Ground state of 6 logarithmic charges on the half-line x > −4 beside 2 fixed charges

6 classical unit charges move on the half-line x > −4, with the pair energy −ln|x − x′|. Each also has the energy U(x) = (1/2)x − ln|x + 4| − ln|x|, from a uniform field, a charge 1 fixed at −4 and a charge 1 fixed at 0. Find the lowest energy E₀, and how many charges lie on each side of 0.

Bounds, including the cost of any other n, are rounded outwards (lower ones down, upper ones up). Gaps come from the printed bounds.

With the order fixed, and the number n of charges left of 0, every term is convex, so the energy lies above its tangent plane and a stationary point is that sector's minimum. Following Stieltjes, let y = Π(x − x_i). The force on x_i from the other mobile charges is y″/(2y′), and must equal U′ = 1/2 − 1/(x + 4) − 1/x. So (x² + 4x)y″ + (−x² + 8)y′ vanishes at all 6 zeros of y, and is a multiple of y. The leading power fixes the factor as −6x + λ, with λ still free.

Moving −6xy to the left leaves a tridiagonal eigenvalue problem for λ:
1 ↦ 6x
x ↦ 5x² + 8
x² ↦ 4x³ + 2x² + 24x
x³ ↦ 3x⁴ + 6x³ + 48x²
x⁴ ↦ 2x⁵ + 12x⁴ + 80x³
x⁵ ↦ x⁶ + 20x⁵ + 120x⁴
x⁶ ↦ 30x⁶ + 168x⁵
The leading minors of λ minus this matrix, by the three-term recursion, are
λ
λ² − 48
λ³ − 2λ² − 168λ + 96
λ⁴ − 8λ³ − 348λ² + 1104λ + 8640
λ⁵ − 20λ⁴ − 492λ³ + 5760λ² + 35712λ − 126720
λ⁶ − 40λ⁵ − 332λ⁴ + 17520λ³ + 4032λ² − 1105920λ + 460800
λ⁷ − 70λ⁶ + 700λ⁵ + 30840λ⁴ − 438912λ³ − 2194560λ² + 27638784λ + 7464960

The last has 7 real roots. Each gives a y with a different n, as isolating its zeros in interval arithmetic shows, so every sector is covered. Σx and E use the unrounded zeros.
λ | Σx | zeros | n | E, at least
−18.644 | 48.644 | 0.698, 2.285, 4.744, 8.19, 12.927, 19.8 | 0 | −28.6189
−8.734 | 38.734 | −3.278, 1.2, 3.563, 6.977, 11.702, 18.57 | 1 | −33.5336
−0.265 | 30.265 | −3.502, −2.287, 2.323, 5.779, 10.532, 17.419 | 2 | −35.481277
7.862 | 22.138 | −3.613, −2.712, −1.359, 4.37, 9.252, 16.2 | 3 | −34.9699
17.496 | 12.504 | −3.693, −2.989, −1.956, −0.785, 7.382, 14.544 | 4 | −31.9165
29.23 | 0.77 | −3.754, −3.193, −2.371, −1.399, −0.495, 11.983 | 5 | −25.8530
43.055 | −13.055 | −3.801, −3.346, −2.677, −1.864, −1.027, −0.341 | 6 | −16.2088
Each sector attains its E, so −35.481277 ≤ E₀ ≤ −35.481276, with n = 2. Any other n costs at least 0.51 more. For n = 2, y ≈ x⁶ − 30.26x⁵ + 222.7x⁴ + 300.3x³ − 4923x² − 652.9x + 19723.

Cluster bounds, for comparison. Averaging over all subsets of m charges, E is 30/(m(m − 1)) times the mean energy of a subset in the weaker field tU, with t = (m − 1)/5. The same equation gives a subset's minimum. The last column is the gap per pair, relative to the unit coupling.
m | t | best positions | minimum | factor | lower bound | gap
2 | 1/5 | −3.141, 11.302 | −3.08321 | 15 | −46.249 | 72%
3 | 2/5 | −3.232, 3.883, 14.486 | −8.13878 | 5 | −40.694 | 35%
4 | 3/5 | −3.503, −1.752, 5.679, 14.678 | −15.07650 | 5/2 | −37.692 | 15%
5 | 4/5 | −3.502, −2.076, 3.393, 8.54, 16.293 | −24.42652 | 3/2 | −36.640 | 7.7%